Two-sided bounds on the four lowest S levels of charges −1, −1/2, +2 with masses 1, 3, ∞

Particles 1, 2 and 3 have charges −1, −1/2, +2 and masses 1, 3, ∞, and move in continuous space. With ħ = 1,
H = p₁²/2 + p₂²/6 − 2/r₁ − 1/r₂ + 0.5/r₁₂,
where r₁ and r₂ are measured from particle 3.
The S sector has L = 0 and even parity. Its continuum starts at E∞ = −2, the 1s energy of the pair (1, 3). Enclose its lowest levels E₁ ≤ E₂ ≤ E₃ ≤ E₄, relative to the binding energies Bₖ = E∞ − Eₖ.

Bounds and the final ranges are rounded outwards (lower ends down, upper ends up). Gaps, shortfalls and percentages in the text come from the printed numbers, unless stated otherwise.

Dropping the repulsion. Removing the positive term 0.5/r₁₂ lowers every level and leaves the hydrogenic energies −2/n₁² − 1.5/n₂², of which those with both particles above 1s lie in the continuum. So E₁ ≥ −3.50000 (1s1s), E₂ ≥ −2.37500 (1s2s), E₃ ≥ −2.16667 (1s3s), E₄ ≥ −2.09375 (1s4s) and E₅ ≥ −2.06000 (1s5s). Particle 1's orbital is named first. The radial functions begin 1s ∝ exp(−2r₁), 1s ∝ exp(−3r₂), 2s ∝ (1 − 1.5r₂) exp(−1.5r₂), 3s ∝ (1 − 2r₂ + (2/3)r₂²) exp(−r₂) and 4s ∝ (1 − 2.25r₂ + 1.125r₂² − 0.141r₂³) exp(−0.75r₂).

Bazley's projection. Part of the repulsion can be put back: summed over the lowest j of these states, Cauchy–Schwarz gives 1/r₁₂ ≥ Σ |m⟩(D⁻¹)ₘₙ⟨n| with Dₘₙ = ⟨m|r₁₂|n⟩. For 1s1s, 1s2s, 1s3s and 1s4s,
D ≈ [0.926, −0.129, −0.0533, −0.0317; −0.129, 2.15, −0.581, −0.242; −0.0533, −0.581, 4.57, −1.25; −0.0317, −0.242, −1.25, 8.04],
0.5D⁻¹ ≈ [0.546, 0.0367, 0.0125, 0.00519; 0.0367, 0.246, 0.0352, 0.0130; 0.0125, 0.0352, 0.119, 0.0197; 0.00519, 0.0130, 0.0197, 0.0657],
whose diagonal keeps 73%, 83%, 83% and 78% of their mean repulsions 0.744, 0.296, 0.144 and 0.0843. Adding such a matrix, unrounded, to the j energies and diagonalizing gives the bounds below, for some of the j tried. States left out keep their energies, and are named in brackets where they set a bound.
j | up to | E₁ ≥ | E₂ ≥ | E₃ ≥ | E₄ ≥ | E₅ ≥
1 | 1s1s | −2.96005 | −2.37500 (1s2s) | −2.16667 (1s3s) | −2.09375 (1s4s) | −2.06000 (1s5s)
2 | 1s2s | −2.95680 | −2.16667 (1s3s) | −2.13955 | −2.09375 (1s4s) | −2.06000 (1s5s)
4 | 1s4s | −2.95582 | −2.14180 | −2.06000 (1s5s) | −2.05401 | −2.04167 (1s6s)
5 | 1s5s | −2.95568 | −2.14168 | −2.05401 | −2.04167 (1s6s) | −2.03062 (1s7s)
6 | 1s6s | −2.95560 | −2.14160 | −2.05401 | −2.03062 (1s7s) | −2.02833
7 | 1s7s | −2.95556 | −2.14156 | −2.05400 | −2.02833 | −2.02344 (1s8s)
8 | 1s8s | −2.95552 | −2.14153 | −2.05400 | −2.02833 | −2.01852 (1s9s)
9 | 1s9s | −2.95550 | −2.14151 | −2.05399 | −2.02833 | −2.01742
16 | 1s16s | −2.95544 | −2.14145 | −2.05398 | −2.02833 | −2.01742

Temple and Lehmann. Take the bound on E₅ as ρ = −2.01742. No level lies between E₄ and ρ, so (H − E₄)(H + 2.01742) ≥ 0. Any ψ with ⟨H⟩ < −2.01742 and variance σ² then gives E₄ ≥ ⟨H⟩ − σ²/(−2.01742 − ⟨H⟩). Temple's bound uses the fourth Rayleigh–Ritz function, and Lehmann's the function that maximizes the right-hand side, among
ψ = P(Ω) exp(−2r₁ − 0.29r₂) + P(Ω − 1) exp(−0.29r₁ − 3r₂) + P(Ω − 2) exp(−2.3r₁ − 2.3r₂),
where each P(n) is any polynomial of degree n in r₁, r₂, r₁₂ (absent for n < 0). For φ = exp(−2r₁ − 0.29r₂), with θᵢ the angle at particle i,
Hφ/φ ≈ −2.0140 − 0.903/r₂ + 0.5/r₁₂,
[H, r₁₂]φ/φ ≈ −4/(3r₁₂) + 2 cos θ₁ + 0.0967 cos θ₂,
so a factor 1 + 0.375r₁₂ cancels φ's pole at r₁₂ = 0. The table gives the Ritz upper bound, that function's variance, the two lower bounds, and the gap from Lehmann to Ritz.
Ω | terms | Ritz | σ² | Temple | Lehmann | gap/B₄ | seconds
1 | 5 | −0.045 | 1.73 | – | – | – | 0.01
2 | 15 | −2.0217 | 0.03456 | −10.1 | −2.045 | 0.86 | 0.01
3 | 34 | −2.0259 | 0.00526 | −2.65 | −2.0297 | 0.14 | 0.03
4 | 65 | −2.02677 | 9.05e-4 | −2.124 | −2.0283 | 0.057 | 0.1
5 | 111 | −2.02695 | 1.38e-4 | −2.042 | −2.02769 | 0.027 | 0.4
6 | 175 | −2.02697 | 1.31e-5 | −2.0284 | −2.02717 | 0.0074 | 0.9
7 | 260 | −2.026975 | 2.06e-6 | −2.02720 | −2.027033 | 0.0021 | 3
Up to Ω = 1 the Ritz value exceeds −2.01742, so no lower bound is given. Interval arithmetic certifies −2.027033 ≤ E₄ ≤ −2.026975, and the upper bound gives the scale B₄ ≈ 0.02698.

A certificate of 11 terms:
ψ = (1 − 1.5r₂ − 0.051r₁₂ + 0.48r₂² + 0.0077r₁₂² − 0.036r₂³ − 0.00032r₁₂³) exp(−2r₁ − 0.29r₂) + (0.071) exp(−0.29r₁ − 3r₂) + (−1.2r₂ − 0.26r₁ + 0.33r₁₂) exp(−2.3r₁ − 2.3r₂)
has ⟨H⟩ ≈ −2.02378 and σ² ≈ 4.16e-5. Subtracting 4.16e-5/0.00636 gives E₄ ≥ −2.0304, which is 0.13 B₄ short of the upper bound. Refitting without each term in turn, with unrounded coefficients, multiplies the shortfall by 1.6, 2.3, 1.2, 3.3, 1.2, 5.0, 1.2, 1.1, 1.2, 1.1, 1.2. With so few terms the bound is still weaker than Bazley's −2.02833.

Lehmann's bound on E₄ at Ω = 5, with other proved values of ρ, each rounded down, and its shortfall from the upper bound −2.026975:
level that ρ bounds, and how | ρ | E₄ ≥ | shortfall/B₄
E₅, Bazley, j = 7 | −2.02344 | −2.03069 | 0.14
E₅, as above | −2.01742 | −2.02769 | 0.027
Taking E∞ for ρ, as if no level lay between, would return −2.012, which exceeds the upper bound and is false.

Level 3. The lower bound on E₄, rounded down, now serves as ρ = −2.0271, with
ψ = P(Ω) exp(−2r₁ − 0.38r₂) + P(Ω − 1) exp(−0.38r₁ − 3r₂) + P(Ω − 2) exp(−2.3r₁ − 2.3r₂). Its first term has Hφ/φ ≈ −2.0241 − 0.873/r₂ + 0.5/r₁₂.
Ω | terms | Ritz | σ² | Temple | Lehmann | gap/B₃ | seconds
1 | 5 | −1.896 | 0.118 | – | – | – | 0.01
2 | 15 | −2.0457 | 0.0125 | −2.72 | −2.060 | 0.28 | 0.02
3 | 34 | −2.0497 | 0.00342 | −2.21 | −2.0510 | 0.026 | 0.06
4 | 65 | −2.05036 | 4.25e-4 | −2.069 | −2.05076 | 0.0079 | 0.2
5 | 111 | −2.05041 | 5.71e-5 | −2.0529 | −2.05065 | 0.0048 | 0.4
6 | 175 | −2.05041 | 7.23e-6 | −2.05073 | −2.05052 | 0.0022 | 2
7 | 260 | −2.050418 | 2.46e-6 | −2.05053 | −2.050461 | 8.5e-4 | 5
Up to Ω = 1 the Ritz value exceeds −2.0271, so no lower bound is given. At Ω = 2, by the unrounded values, Lehmann gives up about 0.0017 in ⟨H⟩ to cut σ² from 0.0125 to 2.55e-4. So −2.050461 ≤ E₃ ≤ −2.050418, and the upper bound gives the scale B₃ ≈ 0.05042.

A certificate of 10 terms:
ψ = (1 − 1.45r₂ + 0.0243r₁₂ + 0.779r₂² − 0.105r₂³ + 0.0000136r₁r₂² − 0.000478r₂r₁₂²) exp(−2r₁ − 0.38r₂) + (−1.6 − 0.544r₁ − 0.214r₁₂) exp(−2.3r₁ − 2.3r₂)
has ⟨H⟩ ≈ −2.0339711 and σ² ≈ 1.179e-4. Subtracting 1.179e-4/0.0068711 gives E₃ ≥ −2.05113, which is 0.014 B₃ short of the upper bound. Refitted without each term in turn, the shortfall grows by factors of 2.2, 3.0, 1.3, 6.0, 15, 1.0, 1.6, 1.5, 1.5, 1.2.

Where the slack in E₃ is. By quadrature, each range of the larger distance holds these shares of the Ritz function's probability and variance:
max(r₁, r₂) | probability at Ω = 5 | σ² at Ω = 2 | σ² at Ω = 5
below 0.2 | < 0.1% | 14.4% | 20.4%
0.2 to 1 | 0.4% | 63.7% | 54.3%
1 to 8 | 58.9% | 20.4% | 18.5%
8 to 20 | 40.7% | 1.5% | 4.7%
above 20 | < 0.1% | < 0.1% | 2.1%

Level 2. The lower bound on E₃, rounded down, now serves as ρ = −2.0505, with
ψ = P(Ω) exp(−2r₁ − 1.3r₂) + P(Ω − 1) exp(−1.3r₁ − 3r₂) + P(Ω − 2) exp(−3r₁ − 3r₂). Its first term has Hφ/φ ≈ −2.2817 − 0.567/r₂ + 0.5/r₁₂.
Ω | terms | Ritz | σ² | Temple | Lehmann | gap/B₂ | seconds
1 | 5 | −2.1063 | 0.0525 | −3.05 | −2.67 | 4.5 | 0.02
2 | 15 | −2.1252 | 0.00513 | −2.194 | −2.152 | 0.21 | 0.03
3 | 34 | −2.1263 | 0.00100 | −2.140 | −2.1302 | 0.031 | 0.08
4 | 65 | −2.12639 | 6.72e-5 | −2.12728 | −2.12683 | 0.0035 | 0.2
5 | 111 | −2.126394 | 9.71e-6 | −2.12653 | −2.126466 | 5.7e-4 | 0.7
6 | 175 | −2.126395 | 2.37e-6 | −2.126427 | −2.126412 | 1.3e-4 | 2
7 | 260 | −2.1263950 | 8.14e-7 | −2.126406 | −2.1264004 | 4.3e-5 | 4
At Ω = 2, by the unrounded values, Lehmann gives up about 3.8e-4 in ⟨H⟩ to cut σ² from 0.00513 to 0.00201. So −2.1264004 ≤ E₂ ≤ −2.1263950, and the upper bound gives the scale B₂ ≈ 0.1264.

A certificate of 9 terms:
ψ = (1 − 1.4r₂ − 0.19r₁₂ + 0.048r₁r₂ − 0.22r₂³ − 0.018r₁r₂r₁₂) exp(−2r₁ − 1.3r₂) + (0.32 + 0.23r₁₂) exp(−1.3r₁ − 3r₂) + (0.58r₁₂) exp(−3r₁ − 3r₂)
has ⟨H⟩ ≈ −2.1262 and σ² ≈ 0.00237. Subtracting 0.00237/0.0757 gives E₂ ≥ −2.158, which is 0.25 B₂ short of the upper bound. Refitted without each term in turn, the shortfall grows by factors of 2.5, 2.4, 2.4, 1.1, 4.3, 1.1, 1.6, 1.5, 2.1. With so few terms the bound is still weaker than Bazley's −2.14145.

What mattered for E₂. With the space at Ω = 5 restricted in one way at a time, the unrounded bounds lie this far from the unrounded Ritz value at Ω = 7, in units of B₂:
restriction | terms | Ritz above | Lehmann below
full space | 111 | 1.6e-6 | 5.6e-4
without exp(−1.3r₁ − 3r₂) | 76 | 1.7e-4 | 0.0069
without exp(−3r₁ − 3r₂) | 91 | 1.6e-5 | 0.0043
no r₁₂ in P | 46 | 0.011 | 0.16
even powers of r₁₂ in P | 69 | 8.7e-4 | 0.097
P linear in r₁₂ | 77 | 2.5e-4 | 0.030
P quadratic in r₁₂ | 96 | 1.1e-5 | 0.0023
exact cusps for each exponential | 69 | 1.2e-5 | 0.0019

Level 1. The lower bound on E₂, rounded down, now serves as ρ = −2.127, with
ψ = P(Ω) exp(−2r₁ − 2.1r₂) + P(Ω − 1) exp(−1.7r₁ − 3r₂) + P(Ω − 1) exp(−4.6r₁ − 4.6r₂). Its first term has Hφ/φ ≈ −2.735 − 0.3/r₂ + 0.5/r₁₂.
Ω | terms | Ritz | σ² | Temple | Lehmann | gap/B₁ | seconds
0 | 1 | −2.72 | 0.533 | −3.62 | −3.62 | 1.1 | 0.01
1 | 6 | −2.8139 | 0.0606 | −2.903 | −2.865 | 0.063 | 0.01
2 | 18 | −2.8168 | 0.00975 | −2.831 | −2.8240 | 0.0088 | 0.03
3 | 40 | −2.81703 | 0.00108 | −2.8186 | −2.81785 | 0.0010 | 0.08
4 | 75 | −2.817050 | 1.08e-4 | −2.81721 | −2.817138 | 1.1e-4 | 0.3
5 | 126 | −2.817051 | 1.46e-5 | −2.817073 | −2.817063 | 1.5e-5 | 0.8
6 | 196 | −2.81705184 | 3.08e-6 | −2.8170564 | −2.8170543 | 3.0e-6 | 2
7 | 288 | −2.81705185 | 1.09e-6 | −2.8170535 | −2.81705267 | 1.0e-6 | 4
So −2.81705267 ≤ E₁ ≤ −2.81705185, and the upper bound gives the scale B₁ ≈ 0.8171.

A certificate of 8 terms:
ψ = (r₂) exp(−2r₁ − 2.1r₂) + (4.7 + 1.2r₁₂ − 1.3r₁r₂ + 0.75r₂r₁₂ − 0.32r₁₂²) exp(−1.7r₁ − 3r₂) + (0.67 + 0.7r₁₂) exp(−4.6r₁ − 4.6r₂)
has ⟨H⟩ ≈ −2.8142 and σ² ≈ 0.0116. Subtracting 0.0116/0.6872 gives E₁ ≥ −2.832, which is 0.018 B₁ short of the upper bound. Refitted without each term in turn, the shortfall grows by factors of 3.1, 62, 4.4, 3.4, 1.6, 1.6, 2.5, 1.3.

Uncertified moments of three trial functions for E₁, where a cusp is the mean logarithmic slope of ψ at contact:
function | Ritz, Ω = 1 | Lehmann, Ω = 1 | Ritz, Ω = 7
⟨r₁⟩ | 0.8562 | 0.8667 | 0.8691
⟨r₂⟩ | 0.5725 | 0.6643 | 0.5657
⟨r₁₂⟩ | 1.092 | 1.177 | 1.096
⟨1/r₁₂⟩ | 1.260 | 1.167 | 1.246
cusp in r₁ (Kato's value: −2) | −1.935 | −2.032 | −2.000
cusp in r₂ (Kato's value: −3) | −2.934 | −2.971 | −3.000
cusp in r₁₂ (Kato's value: 0.375) | 0.164 | 0.232 | 0.374

Bazley's slack. At j = 16, with an eigenvector of about 0.999 1s1s − 0.045 1s2s − 0.013 1s3s − 0.0064 1s4s + …, the bound E₁ ≥ −2.95544 falls short of the best upper bound by 0.17 B₁. By the unrounded bounds, adding the single state 2s2s recovers 0.066% of the shortfall, 2p2p 0.89%, 2s3s 0.0085%, 2p3p 0.13%, 3s2s 0.0074% and 3p2p 0.088%. These gains needn't add, and these states together recover 1.6%.

What follows. Far out, particle 2 feels −0.5/r and has reduced mass 3, so B = 0.375/ν² defines an effective quantum number ν. The last 3 columns show how far each lower bound falls short of the best upper one, divided by that level's scale.
k | Bₖ | ν | no repulsion | Bazley | Lehmann
1 | 0.81705185 to 0.81705267 | 0.677 to 0.678 | 0.84 | 0.17 | 1.0e-6
2 | 0.1263950 to 0.1264004 | 1.722 to 1.723 | 2.0 | 0.12 | 4.3e-5
3 | 0.050418 to 0.050461 | 2.726 to 2.728 | 2.3 | 0.071 | 8.5e-4
4 | 0.026975 to 0.027033 | 3.724 to 3.729 | 2.5 | 0.050 | 0.0021